Contact wells on a network of wires

(a) A network has the vertices A, B, C, wires of lengths AB = 1 and BC = 1, and one infinite lead at A and one infinite lead at B. A continuous ψ on it has the energy ∫ψ′² − Σgᵢψ(i)², with g = (1/2, 3/2, −1/2) at the vertices. Enclose the lowest energy E₀.
(b) As in (a), with g = (3/2, 3/2, −1/2).
(c) As in (a), with g = (2, 3/2, −1/2).

Bounds are rounded outwards (lower ones down, upper ones up). Gaps and percentages come from the rounded numbers as printed.

(a) At fixed values v on the wells, the least ∫(ψ′² + κ²ψ²) is κv·Mv. A stretch of length L adds coth κL to M's diagonal at both ends and −1/sinh κL between them, and a half-line adds 1. So E₀ ≥ −κ² exactly when κM − diag g ≥ 0, and as no off-diagonal entry is positive it is enough that κ(Mv)ᵢ ≥ gᵢvᵢ for one positive v. Rational e^κ makes M rational.

κ = ln(5/2) gives (coth, 1/sinh) = (29/21, 20/21) for L = 1. With v = (1, 1, 1),
  (10/7) ln(5/2) ≥ 1/2, as (Mv)₁ = 50/21 − 20/21 = 10/7
  (13/7) ln(5/2) ≥ 3/2, as (Mv)₂ = −20/21 + 79/21 − 20/21 = 13/7
  (3/7) ln(5/2) ≥ −1/2, as (Mv)₃ = −20/21 + 29/21 = 3/7
so E₀ ≥ −ln²(5/2) > −0.840.

κ = ln(9/5) gives (coth, 1/sinh) = (53/28, 45/28) for L = 1. With v = (23, 29, 17),
  (279/14) ln(9/5) ≥ 23/2, as (Mv)₁ = 1863/28 − 1305/28 = 279/14
  (149/2) ln(9/5) ≥ 87/2, as (Mv)₂ = −1035/28 + 1943/14 − 765/28 = 149/2
  −(101/7) ln(9/5) ≥ −17/2, as (Mv)₃ = −1305/28 + 901/28 = −101/7
so E₀ ≥ −ln²(9/5) > −0.346.

κ = ln(7/4) gives (coth, 1/sinh) = (65/33, 56/33) for L = 1. Then v = (2, 2, 1) has Mv = (28/11, 158/33, −47/33), and κv·Mv = (56/11 + 316/33 − 47/33) ln(7/4) < 2 + 6 − 1/2 = Σgv². So E₀ ≤ −ln²(7/4) < −0.313.

So −0.346 ≤ E₀ ≤ −0.313, a gap of 9.7% of |E₀|. Numerically (uncertified) E₀ ≈ −0.3396. On the same scale the lower bounds −0.840 and −0.346 miss it by 147% and 1.9%, and the upper by 7.8%.

(b) κ = ln 3 gives (coth, 1/sinh) = (5/4, 3/4) for L = 1. With v = (1, 1, 1),
  (3/2) ln 3 ≥ 3/2, as (Mv)₁ = 9/4 − 3/4 = 3/2
  2 ln 3 ≥ 3/2, as (Mv)₂ = −3/4 + 7/2 − 3/4 = 2
  (1/2) ln 3 ≥ −1/2, as (Mv)₃ = −3/4 + 5/4 = 1/2
so E₀ ≥ −ln²3 > −1.2070.

κ = ln(5/2) gives (coth, 1/sinh) = (29/21, 20/21) for L = 1. With v = (3, 2, 1),
  (110/21) ln(5/2) ≥ 9/2, as (Mv)₁ = 50/7 − 40/21 = 110/21
  (26/7) ln(5/2) ≥ 3, as (Mv)₂ = −20/7 + 158/21 − 20/21 = 26/7
  −(11/21) ln(5/2) ≥ −1/2, as (Mv)₃ = −40/21 + 29/21 = −11/21
so E₀ ≥ −ln²(5/2) > −0.8396.

κ = ln(7/3) gives (coth, 1/sinh) = (29/20, 21/20) for L = 1. Then v = (3, 2, 1) has Mv = (21/4, 18/5, −13/20), and κv·Mv = (63/4 + 36/5 − 13/20) ln(7/3) < 27/2 + 6 − 1/2 = Σgv². So E₀ ≤ −ln²(7/3) < −0.7179.

So −0.8396 ≤ E₀ ≤ −0.7179, a gap of 17% of |E₀|. Numerically (uncertified) E₀ ≈ −0.72494. On the same scale the lower bounds −1.2070 and −0.8396 miss it by 66% and 16%, and the upper by 0.97%.

(c) κ = ln 4 gives (coth, 1/sinh) = (17/15, 8/15) for L = 1. With v = (1, 1, 1),
  (8/5) ln 4 ≥ 2, as (Mv)₁ = 32/15 − 8/15 = 8/5
  (11/5) ln 4 ≥ 3/2, as (Mv)₂ = −8/15 + 49/15 − 8/15 = 11/5
  (3/5) ln 4 ≥ −1/2, as (Mv)₃ = −8/15 + 17/15 = 3/5
so E₀ ≥ −ln²4 > −1.922.

κ = ln 3 gives (coth, 1/sinh) = (5/4, 3/4) for L = 1. With v = (4, 2, 1),
  (15/2) ln 3 ≥ 8, as (Mv)₁ = 9 − 3/2 = 15/2
  (13/4) ln 3 ≥ 3, as (Mv)₂ = −3 + 7 − 3/4 = 13/4
  −(1/4) ln 3 ≥ −1/2, as (Mv)₃ = −3/2 + 5/4 = −1/4
so E₀ ≥ −ln²3 > −1.207.

κ = ln(11/4) gives (coth, 1/sinh) = (137/105, 88/105) for L = 1. Then v = (3, 2, 1) has Mv = (110/21, 58/15, −13/35), and κv·Mv = (110/7 + 116/15 − 13/35) ln(11/4) < 18 + 6 − 1/2 = Σgv². So E₀ ≤ −ln²(11/4) < −1.023.

So −1.207 ≤ E₀ ≤ −1.023, a gap of 17% of |E₀|. Numerically (uncertified) E₀ ≈ −1.0893. On the same scale the lower bounds −1.922 and −1.207 miss it by 76% and 11%, and the upper by 6.1%.